Order of two Bloch levels at Γ in a hexagonal lattice with space group P6̄

A particle in the infinite continuum has H = −∇² + V, with

V = −0.1 C₁ − 0.05 C₂ − 0.05 C₃
C₁ = cos z
C₂ = [sin x − sin y − sin(x − y)] cos z
C₃ = sin(2x − y) − sin(x − 2y) − sin(x + y)

The coordinates are the phases bᵢ·r of the cell's reciprocal basis, so ∇² = ∂x² + ∂x∂y + ∂y² + 0.5∂z², with energies in units of ħ²b₁²/2m. Reciprocal vectors G = (h, j, l) have integer entries, and |G|² = h² + hj + j² + 0.5l².

At Bloch vector k = (0, 0, 0), sector A is odd under (x, y, z) → (−x + y, −x, −z). Sector B is even under (−x + y, −x, −z). Bound their lowest levels, E_A and E_B, and Δ = E_B − E_A.

Bounds are rounded outwards (lower ones down, upper ones up). Percentages, and bounds on Δ for this V, come from the printed numbers.

Term by term V ≥ −(0.1×1 + 0.05×3 + 0.05×3) = −0.4, and subdividing the cell proves V ≥ v = −0.246.

Sector A has symmetrized waves of kinetic energy 0.5, 1.5, 1.5, …, of which eight are needed.

function | kinetic energy t | mean square
f₁ = sin z | 0.5 | 1/2
f₂ = [sin x − sin y − sin(x − y)] sin z | 1.5 | 3/4
f₃ = sin 2z | 2 | 1/2
f₄ = [sin x − sin y − sin(x − y)] sin 2z | 3 | 3/4
f₅ = [sin(2x − y) − sin(x − 2y) − sin(x + y)] sin z | 3.5 | 3/4
f₆ = sin 3z | 4.5 | 1/2
f₇ = [sin(2x − y) − sin(x − 2y) − sin(x + y)] sin 2z | 5 | 3/4
f₈ = [sin x − sin y − sin(x − y)] sin 3z | 5.5 | 3/4

C₁f₁ = (1/2) f₃
C₂f₁ = (1/2) f₄
C₃f₁ = f₅
Vf₁ = −0.05 f₃ − 0.025 f₄ − 0.05 f₅
C₁f₃ = (1/2) f₁ + (1/2) f₆
C₂f₃ = (1/2) f₂ + (1/2) f₈
C₃f₃ = f₇
Vf₃ = −0.05 f₁ − 0.025 f₂ − 0.05 f₆ − 0.05 f₇ − 0.025 f₈

So f₁ has energy θ = 0.5, and squared couplings (after normalization) w₃ = 0.05² = 0.0025, w₄ = 0.025²×(3/2) = 0.0009375 and w₅ = 0.05²×(3/2) = 0.00375. Orthogonal to f₁ and f₃, H ≥ t + v ≥ 1.5 − 0.246 = 1.254. So E = 0.4965 is a lower bound if the Schur complement of H − E on f₁ and f₃ is nonnegative. Each other function lowers that by at most the product of its couplings over t + v − E, which leaves 1/2 × [[a, b], [b, c]], with
a = 0.0035 − 0.0009375/2.2575 − 0.00375/2.7575 ≥ 0.00172
c = 1.5035 − 0.0009375/0.7575 − 0.0025/3.7575 − 0.00375/4.2575 − 0.0009375/4.7575 ≥ 1.50051
b = −0.05
As a > 0 and ac ≥ b², E_A ≥ 0.4965. From above, f₁ + u f₃ has energy (0.5 − 0.1 u + 2 u²)/(1 + u²), and u = 0.033 gives E_A ≤ 0.4984.

Sector B starts at t = 0, 0.5, 1, …, of which eight are needed.

function | t | mean square
g₁ = 1 | 0 | 1
g₂ = cos z | 0.5 | 1/2
g₃ = sin x − sin y − sin(x − y) | 1 | 3/2
g₄ = [sin x − sin y − sin(x − y)] cos z | 1.5 | 3/4
g₅ = cos 2z | 2 | 1/2
g₆ = sin(2x − y) − sin(x − 2y) − sin(x + y) | 3 | 3/2
g₇ = [sin x − sin y − sin(x − y)] cos 2z | 3 | 3/4
g₈ = [sin(2x − y) − sin(x − 2y) − sin(x + y)] cos z | 3.5 | 3/4

C₁g₁ = g₂
C₂g₁ = g₄
C₃g₁ = g₆
Vg₁ = −0.1 g₂ − 0.05 g₄ − 0.05 g₆
C₁g₂ = (1/2) g₁ + (1/2) g₅
C₂g₂ = (1/2) g₃ + (1/2) g₇
C₃g₂ = g₈
Vg₂ = −0.05 g₁ − 0.025 g₃ − 0.05 g₅ − 0.025 g₇ − 0.05 g₈

Here θ = 0, and w₂ = 0.1²/2 = 0.005, w₄ = 0.05²×(3/4) = 0.001875 and w₆ = 0.05²×(3/2) = 0.00375. Keeping g₁ and g₂, with E = −0.0127 below 1 − 0.246:
a = 0.0127 − 0.001875/1.2667 − 0.00375/2.7667 ≥ 0.00986
c = 0.25635 − 0.0009375/0.7667 − 0.00125/1.7667 − (3/6400)/2.7667 − 0.001875/3.2667 ≥ 0.25367
b = −0.05
As a > 0 and ac ≥ b², E_B ≥ −0.0127. From above, g₁ + u g₂ has energy (−0.1 u + 0.25 u²)/(1 + 0.5 u²), and u = 0.2 gives E_B ≤ −0.0098.

So far −0.5111 ≤ Δ ≤ −0.5063, which already puts B lower. Now let P project on a sector's n functions of least kinetic energy, listed above or not. Ritz's upper bound ignores the rest. Schur's lower bound keeps the couplings to them, but lowers V to −0.246 among them. Aronszajn's lowers W = V + 0.246 ≥ 0 to WP(PWP)⁻¹PW, and also bounds the second level, which Temple's inequality needs.

sector | n | Ritz (upper) | Schur | Aronszajn | Temple | (upper − best lower)/splitting | time
A | 1 | 0.5000 | 0.4962 | 0.4962 | 0.4904 | 0.75% | 4 ms
A | 3 | 0.5000 | 0.4962 | 0.4963 | 0.4927 | 0.73% | 4 ms
A | 8 | 0.4967110 | 0.4967067 | 0.4967068 | 0.4966925 | 0.00083% | 4 ms
B | 1 | 0.000 | −0.022 | −0.020 | −0.037 | 3.9% | 3 ms
B | 4 | −0.0098 | −0.0128 | −0.0127 | −0.0210 | 0.57% | 3 ms
B | 11 | −0.012349 | −0.012381 | −0.012381 | −0.012549 | 0.0063% | 3 ms
B | 28 | −0.01237798 | −0.01237846 | −0.01237845 | −0.01238509 | 9.2×10⁻⁵% | 5 ms

Hence −0.50908945 ≤ Δ ≤ −0.50908478, and B is lower. Among all the levels at this k (uncertified), E_A is band 2 and E_B is band 1.

First-order perturbation theory gives Δ = −0.5. Second order gives 0.5 − 0.0025/1.5 − 0.0009375/2.5 − 0.00375/3 ≈ 0.496708 for A, which is inside the certified interval. For B it gives 0 − 0.005/0.5 − 0.001875/1.5 − 0.00375/3 ≈ −0.012500, which is provably too low, by about 0.024% of |Δ|.

With λV in place of V, the two unrounded second-order sums predict Δ ≈ −0.5 − 0.009208 λ².

λ | predicted | certified Δ
−1 | −0.509 | [−0.510, −0.509]
0.25 | −0.501 | [−0.501, −0.500]
0.5 | −0.502 | [−0.503, −0.502]
1 | −0.509 | [−0.510, −0.509]
2 | −0.537 | [−0.536, −0.535]
4 | −0.647 | [−0.625, −0.624]